Blume–Emery–Griffiths model on the bcc lattice, with J₁, J₃, K₁ and D

The infinite bcc lattice consists of the integer points (x, y, z) with all three coordinates even or all odd, with metric R² = x² + y² + z². Each site has a spin S = 0 or ±1, and H = Σ J SᵢSⱼ + Σ K Sᵢ²Sⱼ² + Σ D Sᵢ², counting each pair once, with couplings labelled by symmetry class.

class | R² | example | pairs per site
1 | 3 | (0,0,0) to (1,1,1) | 4
3 | 8 | (0,0,0) to (2,2,0) | 6

Bound the ground-state energy per site, E₀, for (J₁, J₃, K₁, D) = (3, 2, 3, −1), (3, 1, 2, 4), (−4, 2, 1, −1), (10, 10, 1, −3), (−6, 4, 1, 5), (4, 3, 1, 1) and (3, −1, 1, 2).

With spatial averages Q = ⟨S²⟩, C = ⟨SᵢSⱼ⟩ and X = ⟨Sᵢ²Sⱼ²⟩, the energy per site is E = 4J₁C₁ + 6J₃C₃ + 4K₁X₁ + DQ. An inequality that holds in every state of a small cluster can be averaged over all the cluster's symmetry images. That makes it a linear constraint on these moments in any configuration, periodic or not. Below, a, b, c, … are the values on a cluster's sites, in order, and brackets give the classes of their pairs. Each step adds a constraint that the last optimum violates, and minimizes E again. The steps were picked from a wider search, with the final certificate known.

For (3, 2, 3, −1), E = −Q + 12C₁ + 12C₃ + 12X₁. Term by term, E ≥ −25 at the moments (Q, C₁, C₃, X₁) = (1, −1, −1, 0).
On the pair a (0,0,0), b (1,1,1) [in class 1], ab + a²b² ≥ 0 in all 3² states, so L₁ = C₁ + X₁ ≥ 0. It was −1 at the last optimum; now linear programming gives E ≥ −13 at (1, −1, −1, 1).
On the equilateral triangle a (2,0,0), b (0,2,0), c (0,0,2) [all pairs in class 3], ab + ac + bc ≥ −1 in all 3³ states, so L₂ = 1 + 3C₃ ≥ 0. It was −2; now E ≥ −5 at (1, −1, −1/3, 1).
On (0,0,0), (2,2,0), (1,1,1) [ac, bc in class 1; ab in 3], a² + b² + 2c² + 2ab + 2ac + 2bc − a²c² − b²c² ≥ 0 in all 3³ states, so L₃ = 2Q + 2C₁ + C₃ − X₁ ≥ 0. It was −4/3, but (1, −5/9, −1/3, 5/9) still reaches −5.
On the sites of L₁, −a² − b² + a²b² ≥ −1 in all 3² states, so L₄ = 1 − 2Q + X₁ ≥ 0. It was −4/9; now E ≥ −14/3 at (2/3, −1/3, −1/3, 1/3).
On the regular tetrahedron a (0,0,0), b (2,2,0), c (2,0,2), d (0,2,2), add these lines, whose means follow the arrows:
  a² + b² + c² + d² → 4Q
  2(ab + ac + ad + bc + bd + cd) → 12C₃
Over 3⁴ states the least sum is 0, so L₅ = Q + 3C₃ ≥ 0. It was −1/3; now E ≥ −45/13 at (9/13, −5/13, −3/13, 5/13).
On the tetrahedron a (2,0,0), b (0,2,0), c (1,1,1), d (0,0,2), add:
  −2c² → −2Q
  ac + bc + cd → 3C₁
  2(ab + ad + bd) → 6C₃
  a²c² + b²c² + c²d² → 3X₁
Over 3⁴ states the least sum is −2, so L₆ = 2 − 2Q + 3C₁ + 6C₃ + 3X₁ ≥ 0. It was −10/13; now E ≥ −5/2 at (1/2, −5/18, −1/6, 5/18).
The certificate is E + 5/2 = (33/4)L₁ + (3/2)L₅ + (5/4)L₆, in which no term is negative. From above, a search of periodic cells suggests S = −1 at (0,0,0); S = +1 at (0,0,2); otherwise S = 0, with periods (0,2,0), (2,0,2), (2,0,−2) (4-site cell). Per cell SᵢSⱼ sums to 0 over 16 and −4 over 24 pairs, and the moments are (1/2, 0, −1/6, 0), so E₀ = −5/2.
Relative to the ordering energy (a uniformly random configuration’s energy minus this one’s), 14/3 + 5/2 = 43/6, the gap went 314%, 147%, 35%, 35%, 30%, 13%, 0, and dropping one constraint reopens it to 47% (L₁), 15% (L₅) or 13% (L₆). The simpler choice of S = −1 where z ≡ 0 mod 3; S = +1 for 2; otherwise S = 0 (3-site cell) has moments (2/3, −1/3, 0, 1/3), so the certificate's nonzero terms are L₅ = 2/3 and L₆ = 2/3, and it lies (3/2)·(2/3) + (5/4)·(2/3) = 11/6 above the lower bound.

For (3, 1, 2, 4), E = 4Q + 12C₁ + 6C₃ + 8X₁. With L₁ to L₆, E ≥ −1/9 at (1/2, −5/18, −1/6, 5/18).
On the sites of L₆, add:
  6c² + a² + b² + d² → 9Q
  4(ac + bc + cd) → 12C₁
  2(ab + ad + bd) → 6C₃
  −(a²c² + b²c² + c²d²) → −3X₁
Over 3⁴ states the least sum is 0, so L₇ = 3Q + 4C₁ + 2C₃ − X₁ ≥ 0. It was −2/9; now E ≥ 0 at (0, 0, 0, 0).
The certificate is E = 9L₁ + (1/2)L₃ + (3/2)L₅ + (1/2)L₇. Take S = 0 everywhere. Per cell SᵢSⱼ sums to 0 over 4 and 0 over 6 pairs, which matches the optimum, so E₀ = 0.
Relative to the ordering energy, 56/9, the gap went 1.8%, 0, and dropping one constraint reopens it to 40% (L₁), 15% (L₅) or 1.8% (L₇). Dropping just L₃ costs nothing. For general couplings the multipliers are (12K₁ + 3D − 4J₁ − 6J₃)/2 on L₁, (28K₁ + 15D − 28J₁ − 30J₃)/4 on L₃, (6J₃ + 4K₁ + D − 4J₁)/4 on L₅ and (20J₁ + 18J₃ − 20K₁ − 9D)/4 on L₇. Varying D alone, the proof holds for 58/15 ≤ D ≤ 38/9.

For (−4, 2, 1, −1), E = −Q − 16C₁ + 12C₃ + 4X₁. With L₁ to L₇, E ≥ −37/2 at (1/2, 1, −1/6, 0).
On the sites of L₁, −ab + a²b² ≥ 0 in all 3² states, so L₈ = −C₁ + X₁ ≥ 0. It was −1; now E ≥ −17 at (1, 1, −1/3, 1).
On the sites of L₃, the integer N = 2c−a−b has ⟨N⟩ = 0 and ⟨N²⟩ = 6Q − 8C₁ + 2C₃, so N(N−1) ≥ 0 gives L₉ = 3Q − 4C₁ + C₃ ≥ 0. It was −4/3; now E ≥ −35/3 at (1, 2/3, −1/3, 1).
On the sites of L₃, a² + b² + 2c² + 2ab − 2ac − 2bc − a²c² − b²c² ≥ 0 in all 3³ states, so L₁₀ = 2Q − 2C₁ + C₃ − X₁ ≥ 0. It was −2/3; now E ≥ −105/13 at (9/13, 5/13, −3/13, 5/13).
On the centred tetrahedron a (0,0,0), b (2,2,0), c (1,1,1), d (2,0,2), e (0,2,2), add:
  2c² + a² + b² + d² + e² → 6Q
  −3(ac + bc + cd + ce) → −12C₁
  2(ab + ad + ae + bd + be + de) → 12C₃
Over 3⁵ states the least sum is 0, so L₁₁ = Q − 2C₁ + 2C₃ ≥ 0. It was −7/13; now E ≥ −28/5 at (4/5, 3/5, 1/5, 3/5).
On the sites of L₁₁, add:
  6c² + a² + b² + d² + e² → 10Q
  −5(ac + bc + cd + ce) → −20C₁
  2(ab + ad + ae + bd + be + de) → 12C₃
Over 3⁵ states the least sum is 0, so L₁₂ = 5Q − 10C₁ + 6C₃ ≥ 0. It was −4/5; now E ≥ −5 at (1, 1/2, 0, 1).
The certificate is E + 5 = 4L₄ + 3L₁₁ + L₁₂ + (1 − Q). Take S = −1 where x − z ≡ 0, 2 mod 8; otherwise S = +1 (4-site cell). Per cell SᵢSⱼ sums to 8 over 16 and 0 over 24 pairs, which matches the optimum, so E₀ = −5.
Relative to the ordering energy, 10/9 + 5 = 55/9, the gap went 221%, 196%, 109%, 50%, 9.8%, 0, and dropping one constraint reopens it to 33% (L₄), 13% (L₁₁) or 9.8% (L₁₂). As C₃ = (5/4)L₁₁ − (1/4)L₁₂, any configuration within ε of E₀ has −(1/4)ε ≤ C₃ ≤ (5/12)ε.

For (10, 10, 1, −3), E = −3Q + 40C₁ + 60C₃ + 4X₁. With L₁ to L₁₂, E ≥ −97/3 at (1, −1/3, −1/3, 1).
On the sites of L₁₁, add:
  4c² + a² + b² + d² + e² → 8Q
  2(ac + bc + cd + ce) → 8C₁
  2(ab + ad + ae + bd + be + de) → 12C₃
  −(a²c² + b²c² + c²d² + c²e²) → −4X₁
Over 3⁵ states the least sum is 0, so L₁₃ = 2Q + 2C₁ + 3C₃ − X₁ ≥ 0. It was −2/3; now E ≥ −62/3 at (2/3, −1/3, −1/9, 1/3).
On the sites of L₁₁, add:
  2c² + a² + b² + d² + e² → 6Q
  3(ac + bc + cd + ce) → 12C₁
  2(ab + ad + ae + bd + be + de) → 12C₃
Over 3⁵ states the least sum is 0, so L₁₄ = Q + 2C₁ + 2C₃ ≥ 0. It was −2/9; now E ≥ −81/4 at (3/4, −1/8, −1/4, 1/2).
On the sites of L₁₁, add:
  a² + b² + d² + e² → 4Q
  ac + bc + cd + ce → 4C₁
  2(ab + ad + ae + bd + be + de) → 12C₃
Over 3⁵ states the least sum is 0, so L₁₅ = Q + C₁ + 3C₃ ≥ 0. It was −1/8; now E ≥ −20 at (4/5, −1/5, −1/5, 3/5).
The certificate is E + 20 = 20L₄ + 16L₁₃ + 3L₁₄ + 2L₁₅. Take S = 0 where 2x + z ≡ 0 mod 5; S = −1 for 3, 4; otherwise S = +1 (5-site cell). Per cell SᵢSⱼ sums to −4 over 20 and −6 over 30 pairs, which matches the optimum, so E₀ = −20.
Relative to the ordering energy, −2/9 + 20 = 178/9, the gap went 62%, 3.4%, 1.3%, 0, and dropping one constraint reopens it to 25% (L₄), 20% (L₁₃), 3.4% (L₁₄) or 1.3% (L₁₅). For general couplings the multipliers are (4J₁ + 6J₃ − 12K₁ − 4D)/5 on L₄, (4J₁ + 6J₃ − 32K₁ − 4D)/5 on L₁₃, (12J₁ − 12J₃ + 24K₁ + 3D)/5 on L₁₄ and (12J₃ + 16K₁ + 2D − 12J₁)/5 on L₁₅. Varying J₃ alone, the proof holds for 55/6 ≤ J₃ ≤ 45/4. Below 55/6 the structure is beaten by S = −1 where 3x − z ≡ 0, 2 mod 8; otherwise S = +1 (4-site cell), with moments (1, −1/2, 0, 1).

For (−6, 4, 1, 5), E = 5Q − 24C₁ + 24C₃ + 4X₁. With L₁ to L₁₅, E ≥ −38/11 at (6/11, 1/11, −2/11, 1/11).
On the sites of L₁₁, add:
  a² + b² + d² + e² → 4Q
  −(ac + bc + cd + ce) → −4C₁
  2(ab + ad + ae + bd + be + de) → 12C₃
Over 3⁵ states the least sum is 0, so L₁₆ = Q − C₁ + 3C₃ ≥ 0. It was −1/11; now E ≥ −24/7 at (4/7, 1/7, −1/7, 1/7).
On a (1,1,−1), b (0,0,0), c (2,0,0), d (0,2,0), e (1,−1,1), f (−1,1,1), g (1,1,1), k (0,0,2), add:
  −2(a² + c² + d² + e² + f² + k²) → −12Q
  −3(ab + be + bf + cg + dg + gk) → −18C₁
  2(ae + af + cd + ck + dk + ef) → 12C₃
  2(a²c² + a²d² + c²e² + d²f² + e²k² + f²k²) + a²b² + b²e² + b²f² + c²g² + d²g² + g²k² → 18X₁
Over 3⁸ states the least sum is −8, so L₁₇ = 4 − 6Q − 9C₁ + 6C₃ + 9X₁ ≥ 0. It was −2/7; now E ≥ −112/33 at (20/33, 5/33, −5/33, 7/33).
The certificate is E + 112/33 = (32/11)L₄ + (125/11)L₁₁ + (2/11)L₁₆ + (4/33)L₁₇. Take S = −1 where z ≡ 0, 1 mod 6; S = +1 for 3, 4; otherwise S = 0 (6-site cell). Per cell SᵢSⱼ sums to 8 over 24 and 0 over 36 pairs, and the moments are (2/3, 1/3, 0, 1/3), so −112/33 ≤ E₀ ≤ −10/3. The gap, (2/11)·(1/3) = 2/33, comes from L₁₆ = 1/3. The search did not close it.
Relative to the ordering energy, 46/9 + 10/3 = 76/9, the gap went 1.4%, 1.1%, 0.72%, and dropping one constraint widens it to 13% (L₄), 20% (L₁₁), 0.93% (L₁₆) or 1.1% (L₁₇). The simpler choice of S = −1 where x − z ≡ 0, 2 mod 8; otherwise S = +1 (4-site cell) has moments (1, 1/2, 0, 1), so the certificate's nonzero terms are L₁₆ = 1/2 and L₁₇ = 5/2, and it lies (2/11)·(1/2) + (4/33)·(5/2) = 13/33 above the lower bound.

For (4, 3, 1, 1), E = Q + 16C₁ + 18C₃ + 4X₁. With L₁ to L₁₇, E ≥ −26/7 at (4/7, −1/7, −1/7, 1/7).
On the sites of L₁₇, add:
  −2(a² + c² + d² + e² + f² + k²) → −12Q
  3(ab + be + bf + cg + dg + gk) → 18C₁
  2(ae + af + cd + ck + dk + ef) → 12C₃
  2(a²c² + a²d² + c²e² + d²f² + e²k² + f²k²) + a²b² + b²e² + b²f² + c²g² + d²g² + g²k² → 18X₁
Over 3⁸ states the least sum is −8, so L₁₈ = 4 − 6Q + 9C₁ + 6C₃ + 9X₁ ≥ 0. It was −2/7; now E ≥ −122/33 at (20/33, −5/33, −5/33, 7/33).
The certificate is E + 122/33 = (38/11)L₄ + (79/11)L₁₄ + (12/11)L₁₅ + (2/33)L₁₈. Take S = −1 where 7x − z ≡ 0, 2, 4, 6 mod 24; S = +1 for 12, 14, 16, 18; otherwise S = 0 (12-site cell). Per cell SᵢSⱼ sums to −8 over 48 and −12 over 72 pairs, and the moments are (2/3, −1/6, −1/6, 1/3), so −122/33 ≤ E₀ ≤ −11/3. The gap, (2/33)·(1/2) = 1/33, comes from L₁₈ = 1/2. The search did not close it.
Relative to the ordering energy, 22/9 + 11/3 = 55/9, the gap went 0.78%, 0.50%, and dropping one constraint widens it to 16% (L₄), 19% (L₁₄), 1.8% (L₁₅) or 0.78% (L₁₈). The simpler choice of S = 0 where 2x + z ≡ 0 mod 5; S = −1 for 3, 4; otherwise S = +1 (5-site cell) has moments (4/5, −1/5, −1/5, 3/5), so the certificate's nonzero term is L₁₈ = 8/5, and it lies (2/33)·(8/5) = 16/165 above the lower bound.

For (3, −1, 1, 2), E = 2Q + 12C₁ − 6C₃ + 4X₁. With L₁ to L₁₈, E ≥ −12 at (1, −1, 1, 1).
The certificate is E + 12 = 5L₁ + L₃ + 5(1 + C₁) + 7(1 − C₃). Take S = −1 where x ≡ 0 mod 2; otherwise S = +1 (2-site cell). Per cell SᵢSⱼ sums to −8 over 8 and 12 over 12 pairs, which matches the optimum, so E₀ = −12.
Relative to the ordering energy, 28/9 + 12 = 136/9, dropping one constraint reopens the gap to 20% (L₁). Dropping just L₃ costs nothing. As X₁ = 1 + L₁ − (1 + C₁), and X₁ ≤ 1 always, any configuration within ε of E₀ has 1 − (1/5)ε ≤ X₁ ≤ 1.

The searches whose results were kept took 0.7 s.